3-state Potts model on the star lattice, with J₁, J₂, J₃ and J₄

The infinite star lattice has sites (0,−5), (−5,0), (5,0), (3,1), (1,3), (0,5), repeated with periods (4,4) and (−4,8), with metric R² = x² + xy + y². Each site has one of 3 colours s, and H = Σ J δ(sᵢ, sⱼ), counting each pair once, with couplings labelled by symmetry class.

class | R² | example | pairs per site
1 | 3 | (5,0) to (3,1) | 1
2 | 4 | (3,1) to (1,3) | 1/2
3 | 13 | (5,0) to (1,3) | 2
4 | 25 | (5,0) to (0,5) | 1

Bound the ground-state energy per site, E₀, for (J₁, J₂, J₃, J₄) = (4, −2, −3, −2), (4, 2, −1, −1), (5, 4, 1, −1) and (6, 5, 3, 1).

With spatial averages P = ⟨δ(sᵢ, sⱼ)⟩, the energy per site is E = J₁P₁ + (1/2)J₂P₂ + 2J₃P₃ + J₄P₄. An inequality that holds in every state of a small cluster can be averaged over all the cluster's symmetry images. That makes it a linear constraint on these moments in any configuration, periodic or not. Below, a, b, c, … are the values on a cluster's sites, in order, and brackets give the classes of their pairs. Each step adds a constraint that the last optimum violates, and minimizes E again. The steps were picked from a wider search, with the final certificate known.

For (4, −2, −3, −2), E = 4P₁ − P₂ − 6P₃ − 2P₄. Term by term, E ≥ −9 at the moments (P₁, P₂, P₃, P₄) = (0, 1, 1, 1).
On the triangle a (4,−1), b (5,0), c (1,3) [ab in class 1; ac, bc in 3], weights 1, 1, −1 give ⟨Σ N²⟩ = 3 + 2P₁ − 4P₃ ≥ 1, or L₁ = 1 + P₁ − 2P₃ ≥ 0. Here N is the total weight of the sites of one colour, and 3 integers with a given sum have the least Σ N² when as equal as possible. It was −1 at the last optimum; now linear programming gives E ≥ −6 at (0, 1, 1/2, 1).
On the triangle a (5,0), b (3,1), c (0,5) [ab in 1; bc in 3; ac in 4], weights 1, 1, −1 give ⟨Σ N²⟩ = 3 + 2P₁ − 2P₃ − 2P₄ ≥ 1, or L₂ = 1 + P₁ − P₃ − P₄ ≥ 0. It was −1/2; now E ≥ −5 at (0, 1, 1/2, 1/2).
The certificate is E + 5 = 2L₁ + 2L₂ + (1 − P₂), in which no term is negative. From above, a search of periodic cells suggests colour 1 everywhere. Per cell 6 of 6, 3 of 3, 12 of 12 and 6 of 6 pairs are alike, and the moments are (1, 1, 1, 1), so E₀ = −5.
Relative to the ordering energy (a uniformly random configuration’s energy minus this one’s), −5/3 + 5 = 10/3, the gap went 120%, 30%, 0, and dropping one constraint reopens it to 60% (L₁) or 30% (L₂).

For (4, 2, −1, −1), E = 4P₁ + P₂ − 2P₃ − P₄. With L₁ and L₂, E ≥ −3/2 at (0, 0, 1/2, 1/2).
The certificate is E + 3/2 = (1/2)L₁ + L₂ + (5/2)P₁ + P₂. Take colour 1 where 4x − y ≡ 7, 8 mod 12; colour 2 for 1, 5; otherwise colour 3 (6-site cell). Per cell 0 of 6, 0 of 3, 6 of 12 and 3 of 6 pairs are alike, which matches the optimum, so E₀ = −3/2.
Relative to the ordering energy, 2/3 + 3/2 = 13/6, dropping one constraint reopens the gap to 23% (L₁) or 23% (L₂). For general couplings the multipliers are (J₄ − 2J₃)/2 on L₁, −J₄ on L₂, (2J₁ + 2J₃ + J₄)/2 on P₁ and J₂/2 on P₂. Varying J₄ alone, the proof holds for −2 ≤ J₄ ≤ 0. Above 0 the structure is beaten by colour 1 where 5x + y ≡ 1, 7, 17, 23 mod 24; colour 2 for 4, 8, 11, 19; otherwise colour 3 (12-site cell), with moments (0, 0, 1/2, 0).

For (5, 4, 1, −1), E = 5P₁ + 2P₂ + 2P₃ − P₄. With L₁ and L₂, E ≥ −1 at (0, 0, 0, 1).
On a (4,−1), b (5,0), c (3,1), d (1,3) [ab, ac, bc in 1; cd in 2; ad, bd in 3], unit weights give ⟨Σ N²⟩ = 4 + 6P₁ + 2P₂ + 4P₃ ≥ 4+1+1, or L₃ = −1 + 3P₁ + P₂ + 2P₃ ≥ 0. It was −1; now E ≥ 2/5 at (1/5, 0, 1/5, 1).
The certificate is E − 2/5 = (4/5)L₂ + (7/5)L₃ + (3/5)P₂ + (1/5)(1 − P₄). Take colour 1 at (0,−17), (5,−17), (9,−8), (0,−7), (−1,−3), (4,−3), (−8,−1), (−5,0), (7,0), (17,0), (−21,1), (−16,1), (20,1), (−4,3), (1,3), (−13,4), (7,5), (−9,8), (1,8), (−13,9); colour 2 at (0,−19), (3,−16), (4,−15), (−1,−8), (11,−8), (7,−7), (0,−5), (3,−4), (11,−3), (−3,−1), (−19,0), (−7,0), (19,0), (3,1), (8,1), (15,1), (−16,3), (−15,4), (−3,4), (−7,7), (0,7), (5,7), (−8,11), (−3,11), (1,15), (0,19); otherwise colour 3, with periods (12,12), (24,−24) (72-site cell). Per cell 8 of 72, 0 of 36, 48 of 144 and 56 of 72 pairs are alike, and the moments are (1/9, 0, 1/3, 7/9), so 2/5 ≤ E₀ ≤ 4/9. The gap, (1/5)·(2/9) = 2/45, comes from 1 − P₄ = 2/9. The search did not close it.
Relative to the ordering energy, 8/3 − 4/9 = 20/9, the gap went 65%, 2.0%, and dropping one constraint widens it to 20% (L₂) or 65% (L₃). The simpler choice of colour 1 at (−3,−8), (0,−5), (−8,−3), (4,−3), (−5,0), (7,0), (−11,3), (1,3), (−5,5), (7,5), (1,8), (4,11); colour 2 at (−1,−8), (3,−4), (−1,−3), (4,−1), (9,−1), (−7,0), (3,1), (8,1), (−4,3), (13,3), (−1,4), (9,4), (−12,5), (0,7), (5,7), (−1,9), (4,9), (5,12); otherwise colour 3, with periods (−8,16), (20,8) (48-site cell) has moments (1/6, 0, 1/4, 7/8), so the certificate's nonzero terms are L₂ = 1/24 and 1 − P₄ = 1/8, and it lies (4/5)·(1/24) + (1/5)·(1/8) = 7/120 above the lower bound.

For (6, 5, 3, 1), E = 6P₁ + (5/2)P₂ + 6P₃ + P₄. With L₁ to L₃, E ≥ 2 at (1/3, 0, 0, 0).
On a (5,0), b (3,1), c (1,3), d (0,5) [ab, cd in 1; bc in 2; ac, bd in 3; ad in 4], unit weights give ⟨Σ N²⟩ = 4 + 4P₁ + 2P₂ + 4P₃ + 2P₄ ≥ 4+1+1, or L₄ = −1 + 2P₁ + P₂ + 2P₃ + P₄ ≥ 0. It was −1/3; now E ≥ 7/3 at (1/3, 0, 0, 1/3).
The certificate is E − 7/3 = (4/3)L₃ + L₄ + (1/6)P₂ + (4/3)P₃. Take colour 1 where x − y ≡ 1, 2 mod 9; colour 2 for 7, 8; otherwise colour 3 (18-site cell). Per cell 6 of 18, 0 of 9, 0 of 36 and 6 of 18 pairs are alike, which matches the optimum, so E₀ = 7/3.
Relative to the ordering energy, 31/6 − 7/3 = 17/6, the gap went 12%, 0, and dropping one constraint reopens it to 47% (L₃) or 12% (L₄). As P₁ = 1/3 + (1/3)L₃ − (1/3)P₂ − (2/3)P₃, any configuration within ε of E₀ has 1/3 − 2ε ≤ P₁ ≤ 1/3 + (1/4)ε.

The searches whose results were kept took 0.5 s.